Classical Heisenberg spins on the square lattice, with J₁, J₂ and J₄

The infinite square lattice consists of the integer points (x, y), with metric R² = x² + y². Each site has a classical unit vector S in three dimensions, and H = Σ J Sᵢ·Sⱼ, counting each pair once, with couplings labelled by symmetry class.

class | R² | example | pairs per site
1 | 1 | (0,0) to (1,0) | 2
2 | 2 | (0,0) to (1,1) | 2
4 | 5 | (0,0) to (2,1) | 4

Bound the ground-state energy per site, E₀, for (J₁, J₂, J₄) = (−20, 9, −1), (5, 3, 1), (4, 1, −1) and (−4, 1, 1).

The Luttinger–Tisza method relaxes |S| = 1 on every site to ⟨|S|²⟩ = 1 on average. The energy is then a quadratic form in Fourier modes, so E₀ ≥ min λ(k), where λ is Λ = ½ Σ J e^(ik·r), summed over the separations r. Here k·r = ux + vy.
Λ = J₁(cos u + cos v) + 2J₂ cos u cos v + 2J₄(cos 2u cos v + cos u cos 2v)

Symmetric points of the zone give:
k₁ = (0°, 0°): 2J₁ + 2J₂ + 4J₄
k₂ = (180°, 0°): −2J₂
k₃ = (180°, 180°): 2J₂ − 2J₁ − 4J₄

For (−20, 9, −1), in terms of each class's mean C = ⟨Sᵢ·Sⱼ⟩, the energy per site is E = −40C₁ + 18C₂ − 4C₄ ≥ −62. A squared sum of the spins a, b, c, … of a cluster is never negative, and averaging it over the cluster's symmetry images constrains these means. Brackets give the classes of its pairs.
On the square a (0,0), b (1,0), c (0,1), d (1,1) [ab, ac, bd, cd in class 1; ad, bc in 2], ⟨|a − b − c + d|²⟩ = 4 − 8C₁ + 4C₂, so L₁ = 1 − 2C₁ + C₂ ≥ 0. So E + 26 = 18L₁ + 4(1 − C₁) + 4(1 − C₄) ≥ 0.
In floating point, λ = −26, −18, 62 at the symmetric points. The least found is −26, at k₁.
Collinear spins at azimuth k·r on the site at r, with k = (0°, 0°), all at polar angle 90° (as whenever none is given), have C = (1, 1, 1) and E = −26. So E₀ = −26. Relative to the size of the upper bound, the gaps were 138% (bonds) and 0 (squares).

For (5, 3, 1), E = 10C₁ + 6C₂ + 4C₄ ≥ −20.
On the triangle a (0,0), b (2,1), c (1,2) [bc in 2; ab, ac in 4], ⟨|2a + b + c|²⟩ = 6 + 2C₂ + 8C₄, so L₂ = 3 + C₂ + 4C₄ ≥ 0.
On the sites of L₁, ⟨|a + b + c + d|²⟩ = 4 + 8C₁ + 4C₂, so L₃ = 1 + 2C₁ + C₂ ≥ 0. So E + 8 = L₂ + 5L₃ ≥ 0.
Here λ = 20, −6, −8 at the symmetric points. The least found is −8, at k₃.
Collinear spins with k = (180°, 180°) have C = (−1, 1, −1) and E = −8. So E₀ = −8. The gaps were 150% (bonds) and 0 (squares). The lower bound used only ⟨|S|²⟩ = 1, so it holds for every mode. The uniform mode has eigenvalue 20, so at magnetization M, E ≥ −8 + 28M², and a field h ≥ 56, which adds −hM, saturates the spins.

For (4, 1, −1), E = 8C₁ + 2C₂ − 4C₄ ≥ −14.
On a (−1,−1), b (0,0), c (1,0), d (0,1) [bc, bd in 1; ab, cd in 2; ac, ad in 4], ⟨|b + c + d − a|²⟩ = 4 + 4C₁ − 4C₄, so L₄ = 1 + C₁ − C₄ ≥ 0. So E + 6 = 2L₃ + 4L₄ ≥ 0.
Here λ = 6, −2, −2 at the symmetric points. A numerical search suggests the line k = (2q, q). Along it, with t = cos q, λ = −16t⁵ − 8t⁴ + 20t³ + 16t² − 6, which is least at t = 0. The least found is −6, at k = (180°, 90°).
Coplanar spins with k = (180°, 90°) have C = (−1/2, 0, 1/2) and E = −6. So E₀ = −6. The gaps were 133% (bonds) and 0 (squares).

For (−4, 1, 1), E = −8C₁ + 2C₂ + 4C₄ ≥ −14.
On the sites of L₄, ⟨|a − b + c + d|²⟩ = 4 − 4C₁ + 4C₄, so L₅ = 1 − C₁ + C₄ ≥ 0. So E + 6 = 2L₁ + 4L₅ ≥ 0.
Here λ = −2, −2, 6 at the symmetric points. A numerical search suggests the line k = (−q, 180° + 2q). Along it, with t = cos q, λ = 16t⁵ − 8t⁴ − 20t³ + 16t² − 6, which is least at t = 0. The least found is −6, at k = (90°, 0°).
Coplanar spins with k = (90°, 0°) have C = (1/2, 0, −1/2) and E = −6. So E₀ = −6. The gaps were 133% (bonds) and 0 (squares).